Second-order bounds on the number of promoted electrons in HSeN

HSeN lies in the yz plane, with z pointing from Se to N and H on the +y side. It has Se–H = 1.56 Å, Se–N = 1.66 Å and ∠HSeN = 108°. Ĥ is the Coulomb Hamiltonian of 12 electrons (30 more are frozen) in 9 orbitals: 12a′² 13a′² 14a′² 15a′² 5a″² 16a′² of Hartree–Fock (RHF) in cc-pVDZ, and the 3 virtual combinations closest to the STO-3G space. Its rounded integrals define a finite-basis problem, not the continuum one. Energies are in Eh, with totals counted from E(RHF) = −2454.709 Eh. The Fock levels are 12a′ −1.149 (56% on N), 13a′ −0.820 (56% on Se), 14a′ −0.566 (43% on Se), 15a′ −0.493 (62% on N), 5a″ −0.435 (79% on Se), 16a′ −0.385 (64% on N), 6a″ 0.132 (79% on N), 17a′ 0.284 (48% on Se) and 18a′ 0.397 (55% on Se). Percentages are uncertified weights of orbitals on atoms and, below, of vectors in excitations i → a of the RHF determinant (only the largest are listed).

ψ is the lowest of 1316 ¹A′ states (in Cs), and A is the number of promoted electrons, the total occupation of the orbitals that RHF leaves empty. Operators are projected on these states. Enclose ⟨A⟩ in ψ with a width quadratic in the error of the trial states φ: configuration interaction truncated by excitation rank. A sharp floor under the second level may be used. Bounds are rounded outwards. Widths are taken from the printed bounds; other table entries, intermediate steps and diagnostics use unrounded values.

As exceptions, shares of the width and ratios quoted in the text come from the printed numbers. The bound s on the sine of φ's angle to ψ is rounded up.

The one-electron matrix of A has the rounded eigenvalues 0 (×6), 1 (×3). Filling the unrounded ones from either end with 6 pairs gives A₋ = 0 ≤ A ≤ A₊ = 6. The second ¹A′ level (67% 16a′² → 6a″²), rounded down, is β = 0.113. A verified Cholesky factorization of Ĥ − β plus a rank-one term proves that only ψ lies below it (this step needs the whole matrix, and is not timed below). Let E and a be the means in φ, r = (Ĥ − E)φ, σ = ‖r‖ and f = (A − a)φ. By Temple and Eckart, the sine of φ's angle to ψ is at most s = σ/√(σ² + (β − E)²).

For x ⊥ φ, subtracting [Ĥ, |x⟩⟨φ| − |φ⟩⟨x|] from A leaves ⟨A⟩ unchanged since ψ is an eigenstate (the hypervirial theorem). In φ, the mean becomes a′ = a − 2⟨r, x⟩ and the spread ρ = ‖f − Kx‖, where K is Ĥ − E projected off φ. Splitting ψ along and across φ then puts ⟨A⟩ between a′ ∓ 2sρ + s²(A∓ − a′ ∓ 2σ‖x‖), and solving Kx ≈ f removes the term linear in s.

CISDTQ5 has E = −0.0983 and σ = 0.01069, so s = 0.01069/√(0.01069² + 0.2113²) ≈ 0.0506. It has a = 0.2173, ‖f‖ = 0.6213 and ⟨r, f⟩ = 0. On f, K has mean 0.99598 and root mean square 1.1376, so the best multiple is x = (0.99598/1.1376²) f = 0.770 f, with ρ = 0.6213×√(1 − (0.99598/1.1376)²) ≈ 0.300. With x minimizing ρ among m vectors f, Kf, …:
m | ms | ρ | ‖x‖ | a′ | 2sρ | lower | upper
0 | – | 0.621 | 0 | 0.2173 | 0.0628 | 0.15 | 0.30
1 | 10 | 0.300 | 0.478 | 0.2173 | 0.0303 | 0.186 | 0.263
2 | 31 | 0.208 | 0.693 | 0.2178 | 0.0210 | 0.196 | 0.254
4 | 48 | 0.105 | 1.05 | 0.2175 | 0.0106 | 0.206 | 0.243
8 | 70 | 0.0120 | 1.28 | 0.2176 | 0.00121 | 0.215 | 0.234
16 | 100 | 0.000236 | 1.28 | 0.2176 | 2.39×10⁻⁵ | 0.216 | 0.233
32 | 170 | 2.00×10⁻⁷ | 1.28 | 0.2176 | 2.02×10⁻⁸ | 0.216 | 0.233

At m = 16 the bounds are 0.2176 − 2.39×10⁻⁵ − 0.00255×(0.218 + 0.027) and 0.2176 + 2.39×10⁻⁵ + 0.00255×(5.782 + 0.027). The two terms in ρ are then 0.28% of the width, against 84% at m = 0. The last x is 29% 5a″ → 6a″, 11% 16a′ → 17a′ and 9.9% 5a″ 16a′ → 6a″ 17a′, and its largest contributions to a′ − a are 0.00010 (15a′² 5a″² 16a′² → 6a″² 17a′² 18a′²), 3.9×10⁻⁵ (12a′ 15a′ 5a″² 16a′² → 6a″² 17a′² 18a′²) and 1.9×10⁻⁵ (14a′ 15a′ 5a″² 16a′² → 6a″² 17a′² 18a′²).

Diagonalization gives 0.218, from which these errors are counted. Each row uses the first m within 15% of its best width (before clipping to A's range), and the last column divides its width by 0.218, the distance from RHF's 0 to the uncertified true 0.218 (A₋ or A₊ marks a bound no better than that):
φ | dimension | σ | s | error of a | of the last a′ | width at m = 0 | m used | lower | upper | relative width
RHF | 1 | 0.343 | 0.950 | −0.22 | −0.22 | 5.5 | 0 | A₋ | 5.5 | 25
CISD | 106 | 0.128 | 0.533 | −0.052 | −0.018 | 2.4 | 4 | A₋ | 2.1 | 9.6
CISDT | 396 | 0.101 | 0.441 | −0.030 | −0.010 | 1.9 | 4 | A₋ | 1.5 | 6.9
CISDTQ | 891 | 0.0258 | 0.122 | −0.0023 | −0.00045 | 0.39 | 8 | 0.209 | 0.307 | 0.45
CISDTQ5 | 1216 | 0.0107 | 0.0506 | −0.00039 | −7.6×10⁻⁵ | 0.15 | 16 | 0.216 | 0.233 | 0.078

For RHF the commutator gains less than 15%. From CISD to CISDTQ5, s falls 11-fold, the plain width 16-fold and the corrected one 120-fold. Every other configuration has A ≥ 1, so the RHF determinant has a weight of at least 0.767 in ψ. The largest changes of occupation from RHF are 5a″ −0.086, 16a′ −0.050, 6a″ +0.105, 17a′ +0.070 and 18a′ +0.042 (uncertified).

Changing ∠HSeN from 108°, with new orbitals, CISDTQ5 gives:
∠HSeN | RHF | range | s | m | ρ | a′ | lower | upper
90° | 0 | [0, 6] | 0.052 | 16 | 0.00063 | 0.204 | 0.203 | 0.221
120° | 0 | [0, 6] | 0.055 | 16 | 0.00029 | 0.230 | 0.229 | 0.248
140° | 0 | [0, 6] | 0.068 | 16 | 0.00093 | 0.263 | 0.261 | 0.290
160° | 0 | [0, 6] | 0.12 | 16 | 0.0033 | 0.320 | 0.314 | 0.393